Diffusion coefficient of a lattice gas whose particles have two internal states

Each site of an infinite chain is empty (0) or holds one particle, in state X or Y. Strings of adjacent sites change at these rates:
X0 ⇌ 0X: 2 both ways
X0 ⇌ 0Y: 1/2 forward, 1/3 back
0X ⇌ Y0: 1/2 forward, 1/3 back
In equilibrium the sites are independent, and 0, X, Y have probabilities 1/6, 1/3, 1/2. Particles are conserved, so there is no gap: if nothing else is conserved, hydrodynamics predicts that a wave of small wave number k relaxes at the rate Dk². Bound the Green–Kubo coefficient D.

Bounds are rounded outwards (lower ones down, upper ones up). Percentages come from the printed bounds, and the one after “at least” is rounded down.

The density is 5/6, and the particle number's variance per site is χ = 5/36. By the Varadhan–Spohn formula, Dχ is the infimum of ΣPc(d + δG)². The sum is over the forward moves, of probability P, rate c and particle displacement d, and δG is the change in any weighted count G of local patterns. G = 0 gives Dχ ≤ (1/18)(2) + (1/18)(1/2) + (1/18)(1/2) = 1/6, so D ≤ 6/5.

Upper bounds. Let N count a pattern, with * for any site. Scaling one count optimally removes b²/A, where b = ΣPc·d·δG and A = ΣPc·δG². For G = N(XY) − N(YX), the flux Pc splits by (d, δG) as (−1, −1): 1/108, (−1, 0): 1/72, (−1, 1): 1/216, (1, −1): 1/216, (1, 0): 1/24, (1, 1): 7/108, (1, 2): 1/36. The distinct gains from a pattern of up to 3 sites that contains no 0, alone or less its mirror image:
G | b | A | D ≤
N(XY) | 13/216 | 5/72 | 0.8245
N(XXY) | 13/648 | 49/1944 | 1.086
N(XYY) | 13/432 | 1/27 | 1.024
N(XY) − N(YX) | 13/108 | 7/36 | 0.6635
N(XXY) − N(YXX) | 13/324 | 55/972 | 0.9952
N(XYY) − N(YYX) | 13/216 | 19/216 | 0.9036
Together, N(XY) − N(YX), N(X*Y) − N(Y*X) and N(XYY) − N(YYX) have A = [[252,−96,114], [−96,212,17], [114,17,114]]/1296 and b = (13/108, 0, 13/216). The weights −A⁻¹b = (−0.931, −0.447, 0.313) remove b·A⁻¹b, and give D ≤ 0.5290.

Lower bounds. Take other reversible rates a, of either sign, on the same moves, such that forward minus backward rates in a window equal h(window less its last site) − h(window less its first). Then ΣPa·δG = 0 for every G, and Cauchy–Schwarz gives Dχ ≥ (ΣPad)²/Σ(Pa²/c).
With each rule padded to 2 sites, take a = −1 for X0→0X, 3 for X0→0Y, −3 for 0X→Y0. Then h = 2[X] + 2[Y], where brackets test a pattern. So Dχ ≥ (5/18)²/(73/36), and D ≥ 20/73.
With each rule padded to 4 sites, take a = 39 for 0X00→00X0, 17 for 0X0X→00XX, 17 for 0X0Y→00XY, 17 for XX00→X0X0, −5 for XX0X→X0XX, −5 for XX0Y→X0XY, 17 for YX00→Y0X0, −5 for YX0X→Y0XX, −5 for YX0Y→Y0XY, 18 for 0X00→00Y0, 30 for 0X0X→00YX, 30 for 0X0Y→00YY, 3 for XX00→X0Y0, 15 for XX0X→X0YX, 15 for XX0Y→X0YY, 3 for YX00→Y0Y0, 15 for YX0X→Y0YX, 15 for YX0Y→Y0YY, −18 for 00X0→0Y00, −3 for 00XX→0Y0X, −3 for 00XY→0Y0Y, −30 for X0X0→XY00, −15 for X0XX→XY0X, −15 for X0XY→XY0Y, −30 for Y0X0→YY00, −15 for Y0XX→YY0X, −15 for Y0XY→YY0Y. Then h = 57[*X*] − 37[*XX] − 37[*XY] + 12[*Y*] + 8[*YX] + 8[*YY] + 10[X*X] + 10[X*Y] − 37[XX*] + 27[XXX] + 27[XXY] + 8[XY*] − 18[XYX] − 18[XYY] + 10[Y*X] + 10[Y*Y] − 37[YX*] + 27[YXX] + 27[YXY] + 8[YY*] − 18[YYX] − 18[YYY]. So Dχ ≥ (50/27)²/(22247/324), and D ≥ 0.3595.

Optimizing over all patterns, or all such rates, within a window:
sites | independent choices of a | D ≥ | D ≤ | seconds
2 | 1 | 0.2739 | 0.6635 | <0.01
3 | 1 | 0.2739 | 0.5253 | 0.01
4 | 4 | 0.3597 | 0.4747 | 0.06
5 | 8 | 0.3601 | 0.4542 | 0.7
6 | 29 | 0.3906 | – | 0.5

So 0.3906 ≤ D ≤ 0.4542, a width of 14% of the upper bound. The uncorrelated estimate G = 0 is too high by at least 164%. With the same rates at other densities (a on 5 sites, G on 4):
density | bound from G = 0 | D ≥ | D ≤
5/14 | 1.200 | 0.7225 | 0.8456
5/8 | 1.200 | 0.4931 | 0.6258
15/16 | 1.200 | 0.3044 | 0.4035
45/46 | 1.200 | 0.2843 | 0.3761